Density-matrix bounds for OCCHO as O1–C1–C2 bends, (9e, 7o)

The model geometry is planar Cs, with these bond lengths in Å: C1–O1 1.15; C1–C2 1.40; C2–O2 1.26; C2–H 1.09. Angles: O1–C1–C2 180°, O2–C2–C1 119°, H–C2–C1 116°. From there the angle O1–C1–C2 is set to θ = 90°, 105°, 120°, 135°, 150°, 165° and 180°, the two arms turning rigidly in the molecular plane, so that the dihedral O2–C2–C1–O1 is 180°. At each point H is the Coulomb Hamiltonian of 9 electrons in the 7 natural orbitals of a ²A″ CASSCF/cc-pVDZ solution, with 10 inner orbitals (10 a′) kept full. The orbitals are instead those of ²A′ at 90 and 105°. This finite model is defined by its integrals in double precision, and its lower bounds say nothing about the continuum.

Orbitals at 165° (Cs labels; main atomic weights):
1 (a′): σ(C1–O1, C1–C2); O1 2p 28%, C1 2s 23%, C2 2p 20%
2 (a″): π(C1–O1); O1 2p 53%, C1 2p 34%
3 (a″): π(C2–O2); C2 2p 42%, O2 2p 37%
4 (a′): in-plane π(C1–O1); O1 2p 68%, C1 2p 30%
5 (a″): π*(C–O); O2 2p 47%, C1 2p 27%
6 (a″): π*(C–O, C–C); C2 2p 37%, C1 2p 36%
7 (a′): in-plane π*(C1–O1); C1 2p 61%, O1 2p 30%

E(θ) is H's lowest doublet eigenvalue, in millihartree (mEh) from −225.965 hartree. The correlation energy will mean its depth below Φ, the high-spin determinant of these orbitals with most weight in that state. How do the lower bounds hold up along this path, and what do they prove about its shape?

Energy bounds are rounded outwards (lower ones down, upper ones up). The gaps and percentages that follow come from the printed numbers.

⟨H⟩ is linear in the one- and two-electron density matrices (the moments), so its minimum under conditions that every state obeys is a lower bound, here certified in interval arithmetic. The minimizing moments are called the optimum. With annihilators a, occupations n = a†a and their total N, ⟨B†B⟩ ≥ 0 for any linear combination B of monomials aa (D), a†a† (Q) or a†a (G). For aaa (T1) or a†aa (T2), the three-electron terms cancel in ⟨B†B + BB†⟩ ≥ 0. With S_z = S = 1/2, the sum rules are ⟨X(N↑ − 5)⟩ = ⟨X(N↓ − 4)⟩ = ⟨XS₊⟩ = 0 for X = 1 or a†a.

Full CI gives the trial state Ψ, which is numerically exact, so the gaps below are the lower bounds' own slack.
θ | state | natural occupations | weight of Φ | correlation energy | E ≤
90° | ²A′ | 2.00 1.97 1.94 1.88 1.03 0.13 0.05 | 0.90 | 99.2 | −10.169
105° | ²A′ | 2.00 1.97 1.94 1.88 1.03 0.13 0.06 | 0.90 | 98.9 | −65.005
120° | ²A″ | 1.99 1.98 1.94 1.90 1.01 0.11 0.08 | 0.88 | 113 | −36.767
135° | ²A″ | 1.99 1.98 1.94 1.92 1.01 0.09 0.07 | 0.90 | 106 | −66.206
150° | ²A″ | 2.00 1.98 1.95 1.93 1.01 0.07 0.07 | 0.91 | 99.5 | −84.876
165° | ²A″ | 2.00 1.98 1.95 1.94 1.01 0.06 0.06 | 0.92 | 94.7 | −94.957
180° | ²A″ | 2.00 1.98 1.95 1.94 1.01 0.06 0.06 | 0.92 | 93.1 | −98.186

Lower bounds, with each gap as a share of the correlation energy:
θ | DQ | DQG | DQG+T1 | DQG+T1+T2
90° | −153.1 (144%) | −15.83 (5.7%) | −12.69 (2.5%) | −10.278 (0.11%)
105° | −203.8 (140%) | −69.80 (4.8%) | −67.17 (2.2%) | −65.088 (0.084%)
120° | −247 (186%) | −49.19 (11%) | −44.00 (6.4%) | −37.298 (0.47%)
135° | −259.7 (183%) | −74.27 (7.6%) | −71.06 (4.6%) | −66.569 (0.34%)
150° | −263.0 (179%) | −91.44 (6.6%) | −88.91 (4.1%) | −85.182 (0.31%)
165° | −264.4 (179%) | −100.36 (5.7%) | −98.13 (3.4%) | −95.221 (0.28%)
180° | −269.7 (184%) | −103.29 (5.5%) | −101.14 (3.2%) | −98.451 (0.28%)
mean seconds | 0.3 | 0.4 | 0.8 | 6.5

Next is the DQG optimum, uncertified. An eigenvalue is the least value of a condition's mean square over B with coefficients of norm 1 (– if above −10⁻⁵). At 120° another doublet is so close that the optimum may resemble a mixture of states.
θ | DQG gap | largest difference from Ψ's occupations | T1 eigenvalue | T2 eigenvalue | gap closed by T1
90° | 5.661 | 0.010 | −0.0078 | −0.013 | 55%
105° | 4.795 | 0.010 | −0.0069 | −0.012 | 55%
120° | 12.423 | 0.20 | −0.016 | −0.023 | 42%
135° | 8.064 | 0.035 | −0.0094 | −0.015 | 40%
150° | 6.564 | 0.018 | −0.0069 | −0.011 | 39%
165° | 5.403 | 0.012 | −0.0065 | −0.0093 | 41%
180° | 5.104 | 0.011 | −0.0063 | −0.0085 | 42%

At 90°, Ψ has the leading weights |2222100⟩ 0.897, |2220120⟩ 0.044, |2112201⟩ 0.014 (digits are occupations of that point's natural orbitals, in order). The DQG optimum violates T1, for example on orbitals 3 [π(C1–O1)], 6 [π*(C2–O2)] and 7 [π*(C1–O1, C1–C2)]. For B = a₇↓a₆↓a₃↓ (braces are anticommutators), {B†, B} = n₃↓n₆↓n₇↓ + (1−n₃↓)(1−n₆↓)(1−n₇↓) = 1 − n₃↓ − n₆↓ − n₇↓ + n₃↓n₆↓ + n₃↓n₇↓ + n₆↓n₇↓ has the mean 0.001 in Ψ, but −0.003 in that optimum. Alone, this inequality gives E ≥ −15.81, closing 0.4% of the gap.

At 120°, where the DQG gap is largest in mEh, Ψ has the leading weights |2222100⟩ 0.885, |2220120⟩ 0.038, |2212101⟩ 0.030. The DQG optimum violates T1, for example on orbitals 4 [in-plane π(C1–O1)] and 6 [in-plane π*(C1–O1)]. For B = a₆↓a₆↑a₄↓, {B†, B} = n₄↓n₆↑n₆↓ + (1−n₄↓)(1−n₆↑)(1−n₆↓) = 1 − n₄↓ − n₆↑ − n₆↓ + n₄↓n₆↑ + n₄↓n₆↓ + n₆↑n₆↓ has the mean 0.002 in Ψ, but −0.010 in that optimum. Alone, this inequality gives E ≥ −48.77, closing 3.4% of the gap.

That optimum also violates T2, for example on orbitals 4 [in-plane π(C1–O1)], 5 [π*(C–O)] and 6 [in-plane π*(C1–O1)]. For B = a†₅↑a₆↓a₄↓, {B†, B} = n₄↓(1−n₅↑)n₆↓ + (1−n₄↓)n₅↑(1−n₆↓) = n₅↑ − n₄↓n₅↑ + n₄↓n₆↓ − n₅↑n₆↓ has the mean 0.003 in Ψ, but −0.011 in that optimum. Alone, this inequality gives E ≥ −48.85, closing 2.7% of the gap.

At 165°, Ψ has the leading weights |2222100⟩ 0.919, |2212110⟩ 0.026, |2220102⟩ 0.019. The DQG optimum violates T1, for example on orbitals 3 [π(C2–O2)], 5 [π*(C–O)] and 6 [π*(C–O, C–C)]. For B = a₆↓a₅↓a₃↓, {B†, B} = n₃↓n₅↓n₆↓ + (1−n₃↓)(1−n₅↓)(1−n₆↓) = 1 − n₃↓ − n₅↓ − n₆↓ + n₃↓n₅↓ + n₃↓n₆↓ + n₅↓n₆↓ has the rounded mean 0.0000 in Ψ, but −0.0016 in that optimum. Alone, this inequality gives E ≥ −100.31, closing 0.9% of the gap.

That optimum also violates T2, for example on orbitals 4 [in-plane π(C1–O1)], 6 [π*(C–O, C–C)] and 7 [in-plane π*(C1–O1)]. For B = a†₆↓a₇↓a₄↓, {B†, B} = n₄↓(1−n₆↓)n₇↓ + (1−n₄↓)n₆↓(1−n₇↓) = n₆↓ − n₄↓n₆↓ + n₄↓n₇↓ − n₆↓n₇↓ has the mean 0.0018 in Ψ, but −0.0016 in that optimum. Alone, this inequality gives E ≥ −100.31, closing 0.9% of the gap.

One point's lower bound and another's upper bound enclose E(90°) − E(180°), which the trial energies put at 88.017.
conditions | at least | at most | width over that
DQG | −15.83 − (−98.186) = 82.356 | −10.169 − (−103.29) = 93.121 | 12%
DQG+T1 | −12.69 − (−98.186) = 85.496 | −10.169 − (−101.14) = 90.971 | 6.2%
DQG+T1+T2 | −10.278 − (−98.186) = 87.908 | −10.169 − (−98.451) = 88.282 | 0.42%
DQG+T1 proves that 180° is the lowest of these points in this orbital space, whereas DQG cannot rule out 165°.